Squares of differential operators for a quartic dispersion

(a) On the line, with p = −i d/dx, let H = p⁴ + 2p² + 4x⁴ + 2x². Enclose E₀, the infimum of ⟨H⟩.
(b) As in (a), with H = p⁴ + 4p² + 4x⁴ + 2x².

Bounds are rounded outwards (lower ones down, upper ones up). Gaps and percentages come from the rounded numbers as printed.

(a) H is real, so take ψ real. Products are reduced by parts: ∫fψψ′ = −½∫f′ψ², ∫fψ′ψ″ = −½∫f′ψ′² and ∫fψψ″ = ∫(½f″ψ² − fψ′²).

The squares
  ‖ψ″ + (1/2)ψ‖² = ⟨p⁴ − p² + 1/4⟩
  4‖x²ψ − (7/16)ψ‖² = ⟨4x⁴ − (7/2)x² + 49/64⟩
  3‖ψ′ + (4/3)xψ‖² = ⟨3p² + (16/3)x² − 4⟩
  (1/6)‖xψ‖² = ⟨(1/6)x²⟩
add up to ⟨H − 191/64⟩, so E₀ ≥ 191/64 > 2.984.

Mixing xψ′ into the squares does better:
  ‖ψ″ + 2x²ψ + 2xψ′ + ψ‖² = ⟨p⁴ − 4p² + 4x⁴ − 8x² + 3⟩
  6‖ψ′ + (23/18)xψ‖² = ⟨6p² + (529/54)x² − 23/3⟩
  (11/54)‖xψ‖² = ⟨(11/54)x²⟩
These add up to ⟨H − 14/3⟩, so E₀ ≥ 14/3 > 4.666.

The state e^(−3x²/4) has ⟨p⁴⟩ = 27/16, ⟨p²⟩ = 3/4, ⟨x⁴⟩ = 1/3 and ⟨x²⟩ = 1/3, so E₀ ≤ 27/16 + 3/2 + 4/3 + 2/3 = 83/16 < 5.188.

The state (1 + x²/2)e^(−x²) has ⟨p⁴⟩ = 105/83, ⟨p²⟩ = 55/83, ⟨x⁴⟩ = 537/1328 and ⟨x²⟩ = 127/332, so E₀ ≤ 105/83 + 110/83 + 537/332 + 127/166 = 1651/332 < 4.973.

So 4.666 ≤ E₀ ≤ 4.973, a gap of 6.2% of the height above the least value of H's Weyl symbol (4.92). Numerically (uncertified) E₀ ≈ 4.9219. On the same scale the lower bounds 2.984 and 4.666 miss it by 39% and 5.2%, and the upper bounds 5.188 and 4.973 by 5.4% and 1.0%.

(b) The squares
  ‖ψ″ + (1/2)ψ‖² = ⟨p⁴ − p² + 1/4⟩
  4‖x²ψ − (3/8)ψ‖² = ⟨4x⁴ − 3x² + 9/16⟩
  5‖ψ′ + xψ‖² = ⟨5p² + 5x² − 5⟩
add up to ⟨H − 67/16⟩, so E₀ ≥ 67/16 > 4.18.

Mixing xψ′ into the squares does better:
  ‖ψ″ + 2x²ψ + 2xψ′ + (2/3)ψ‖² = ⟨p⁴ − (10/3)p² + 4x⁴ − (28/3)x² + 28/9⟩
  (22/3)‖ψ′ + (27/22)xψ‖² = ⟨(22/3)p² + (243/22)x² − 9⟩
  (19/66)‖xψ‖² = ⟨(19/66)x²⟩
These add up to ⟨H − 53/9⟩, so E₀ ≥ 53/9 > 5.88.

The state e^(−2x²/3) has ⟨p⁴⟩ = 4/3, ⟨p²⟩ = 2/3, ⟨x⁴⟩ = 27/64 and ⟨x²⟩ = 3/8, so E₀ ≤ 4/3 + 8/3 + 27/16 + 3/4 = 103/16 < 6.44.

The state (1 + x²/2)e^(−x²) has ⟨p⁴⟩ = 105/83, ⟨p²⟩ = 55/83, ⟨x⁴⟩ = 537/1328 and ⟨x²⟩ = 127/332, so E₀ ≤ 105/83 + 220/83 + 537/332 + 127/166 = 2091/332 < 6.30.

So 5.88 ≤ E₀ ≤ 6.30, a gap of 6.8% of the height above the least value of H's Weyl symbol (6.21). Numerically (uncertified) E₀ ≈ 6.212. On the same scale the lower bounds 4.18 and 5.88 miss it by 33% and 5.3%, and the upper bounds 6.44 and 6.30 by 3.7% and 1.4%.